Choosing moments to bound the energy of the anion of oxazole in the Pariser–Parr–Pople model

The neutral parent is C₃H₃NO, with the SMILES c1cocn1. Its five heavy atoms, numbered in that order, have one π orbital each, and the five bonds are 1–2–3–4–5 and 1–5. The Hamiltonian is H = −t Σ hᵢⱼ + Σ εᵢnᵢ + U Σ nᵢ↑nᵢ↓ + Σ Vᵢⱼ(nᵢ − zᵢ)(nⱼ − zⱼ), where hᵢⱼ = Σσ (c†ᵢσ cⱼσ + h.c.) hops along a bond. Here t = 2.4 eV and U = 11.13 eV. The site energy εᵢ is −12 eV on oxygen 3, −2 eV on nitrogen 5, and 0 elsewhere. The core charge zᵢ is 2 on atom 3, and 1 elsewhere. The geometry is idealized as flat, with bonds of 1.4 Å and regular rings. The last sum has each pair of atoms once. At r Å apart, Vᵢⱼ is the Mataga–Nishimoto form U/(1 + Ur/14.4) rounded to 0.01 eV, which at the shortest distances gives 5.35 eV at 1.40 Å and 4.05 eV at 2.265 Å.

E₀ is the lowest energy of this finite lattice model with seven π electrons. Which of nine families of constraints raise a lower bound on it most cheaply?

Bounds are rounded outwards (lower ones down, upper ones up). Unless stated otherwise, gaps and percentages come from the printed numbers.

The Hückel levels are −12.935, −4.557, −1.707, 1.854 and 3.344 eV, so seven free electrons leave an open shell, with one in the orbital at 1.854 eV, at a total of −36.54 eV. With the interaction, the best determinant found gives E₀ ≤ −12.2610 eV, and a numerical eigenvector of spin 1/2 over 50 determinants gives E₀ ≤ −12.7837 eV. Their difference, 0.5227 eV, serves as the correlation energy.

A ground state chosen with total Sᶻ = ½ makes the matrix ⟨A†B⟩ positive semidefinite for A, B in any list of operators, and has ⟨A†(Σnᵢ − 7)⟩ = ⟨A†(Sᶻ − ½)⟩ = 0, so the least ⟨H⟩ under these conditions is a lower bound. The first list has 1, cᵢσ, nᵢ, nᵢ↑nᵢ↓, cᵢ↑cᵢ↓, the spins Sᵢ and their adjoints. Operators that lead to an impossible sector are set to annihilate the state. There are 145 unknown moments, and the bound is −15.1593 eV. No state has the optimal moments found. They make atom 1 empty, single and double with probabilities p₀ = 0.000, p₁ = 0.880 and p₂ = 0.120, for which Cauchy–Schwarz limits √(⟨h₁₂⟩² + ⟨h₁₅⟩²) to √(8p₁)(√p₀ + √p₂) = 0.92, yet they have √(1.429² + 1.154²) = 1.84.

At atom 1 the equations of motion are
  [c₁↑, H] = −2.4c₂↑ − 2.4c₅↑ + 11.13n₁↓c₁↑ + φc₁↑,
  [n₁↓c₁↑, H] = 11.13n₁↓c₁↑ + φn₁↓c₁↑ − 2.4(n₁↓c₂↑ − S⁻₁c₂↓ + c†₂↓c₁↑c₁↓) − 2.4(n₁↓c₅↑ − S⁻₁c₅↓ + c†₅↓c₁↑c₁↓),
where φ = 5.35(n₂ − 1) + 5.35(n₅ − 1) + 4.05(n₃ − 2) + 4.05(n₄ − 1) is the potential of the other atoms.
They suggest some of these nine candidates, each taken together with adjoints, spin-rotated images and i ↔ j:
- Hubbard operators: nᵢ↓cᵢ↑ on the 5 atoms
- hops: Σσ c†ᵢσ cⱼσ on the 5 bonds
- triplet pairs: cᵢ↑cⱼ↑ on the 5 bonds
- spin-dressed electrons: Sᶻᵢcⱼ↑ + S⁻ᵢcⱼ↓ on the 5 bonds
- pair-dressed holes: c†ⱼ↓cᵢ↑cᵢ↓ on the 5 bonds
- exchange operators: Sᵢ·Sⱼ on the 5 bonds
- distant spin dressings: Sᶻᵢcₖ↑ + S⁻ᵢcₖ↓ on the 5 pairs i, k two bonds apart
- two-site density matrices: ρ ⪰ 0 on the 5 bonds
- stationarity conditions: ⟨[H, A†B]⟩ = 0, true of any eigenstate, for A and B of the form cᵢ↑ or nᵢ↓cᵢ↑

Each round tries every candidate left. The table gives the share of the remaining gap that it closes, and in brackets the moments that it adds. Of those that close at least 2% and a third of the round's largest share, the best per added moment is kept. A row ends when its family is kept. We stop after six rounds. Figures for sets whose bounds aren't printed use unrounded values.

candidate | round 1 | round 2 | round 3 | round 4 | round 5 | round 6
Hubbard operators | 58% (60) | 54% (30)
hops | 35% (85) | 43% (65) | 49% (65)
triplet pairs | <0.1% (55) | 0% (45) | 0% (45) | 0% (45) | 5% (40) | 2% (25)
spin-dressed electrons | 2% (175) | 28% (145) | 42% (205) | 35% (195)
pair-dressed holes | 45% (140) | 42% (120) | 17% (180) | 20% (175) | 48% (280)
exchange operators | 0.3% (55) | 0% (55) | 0% (55) | 0% (85) | 12% (65) | 11% (65)
distant spin dressings | 1% (175) | 0.1% (175) | 10% (205) | 7% (195) | 28% (285) | 38% (330)
two-site density matrices | 52% (30)
stationarity conditions | 0% (80) | 0% (80) | 0% (80) | 0.2% (75) | 0.1% (75) | 0.1% (75)

round | added | moments | largest block | seconds for the kept set | E₀ ≥ | gap/correlation energy
1 | two-site density matrices | 175 | 14 | 0.1 | −13.9304 | 219%
2 | Hubbard operators | 205 | 14 | 0.1 | −13.3117 | 101%
3 | hops | 270 | 24 | 0.2 | −13.0536 | 52%
4 | spin-dressed electrons | 465 | 24 | 0.4 | −12.9586 | 33%
5 | pair-dressed holes | 745 | 30 | 0.9 | −12.8755 | 18%
6 | distant spin dressings | 1075 | 40 | 2.3 | −12.8407 | 11%

The spin-dressed electrons work together with the two-site density matrices: they raise the bound by 0.048 eV in round 1, but by 0.318 eV in round 2. Once the Hubbard operators are in, the gain from pair-dressed holes falls from 0.485 eV to 0.089 eV. Leaving one family out of the final set multiplies its gap by 1.20 (two-site density matrices), 2.4 (Hubbard operators), 2.1 (hops), 3.3 (spin-dressed electrons), 2.2 (pair-dressed holes) and 1.61 (distant spin dressings).

Here are some uncertified moments of the optima found, beside the trial state's. Some spin correlations are left out.

moment | round 1 | round 2 | round 6 | trial state
⟨n₁⟩ | 1.199 | 1.146 | 1.113 | 1.105
⟨n₂⟩ | 1.244 | 1.221 | 1.264 | 1.260
⟨n₃⟩ | 1.768 | 1.828 | 1.867 | 1.872
⟨n₄⟩ | 1.275 | 1.290 | 1.280 | 1.279
⟨n₅⟩ | 1.514 | 1.515 | 1.476 | 1.483
⟨n₁↑n₁↓⟩ | 0.251 | 0.251 | 0.237 | 0.237
⟨n₂↑n₂↓⟩ | 0.271 | 0.272 | 0.312 | 0.310
⟨n₃↑n₃↓⟩ | 0.768 | 0.828 | 0.867 | 0.872
⟨n₄↑n₄↓⟩ | 0.279 | 0.304 | 0.296 | 0.294
⟨n₅↑n₅↓⟩ | 0.525 | 0.544 | 0.511 | 0.521
⟨h₁₂⟩ | 1.185 | 1.337 | 1.338 | 1.362
⟨h₁₅⟩ | 1.049 | 1.068 | 1.086 | 1.099
⟨h₂₃⟩ | 0.686 | 0.557 | 0.464 | 0.455
⟨h₃₄⟩ | 0.674 | 0.507 | 0.452 | 0.438
⟨h₄₅⟩ | 0.935 | 0.897 | 0.897 | 0.897
⟨S₁·S₂⟩ | – | – | −0.297 | −0.303
⟨S₁·S₅⟩ | – | – | −0.150 | −0.147
⟨S₂·S₃⟩ | – | – | −0.004 | −0.003
⟨S₃·S₄⟩ | – | – | 0.006 | 0.009
⟨S₄·S₅⟩ | – | – | −0.081 | −0.079

With the multipliers checked in interval arithmetic, the families kept give −12.8407 ≤ E₀ ≤ −12.7837 eV.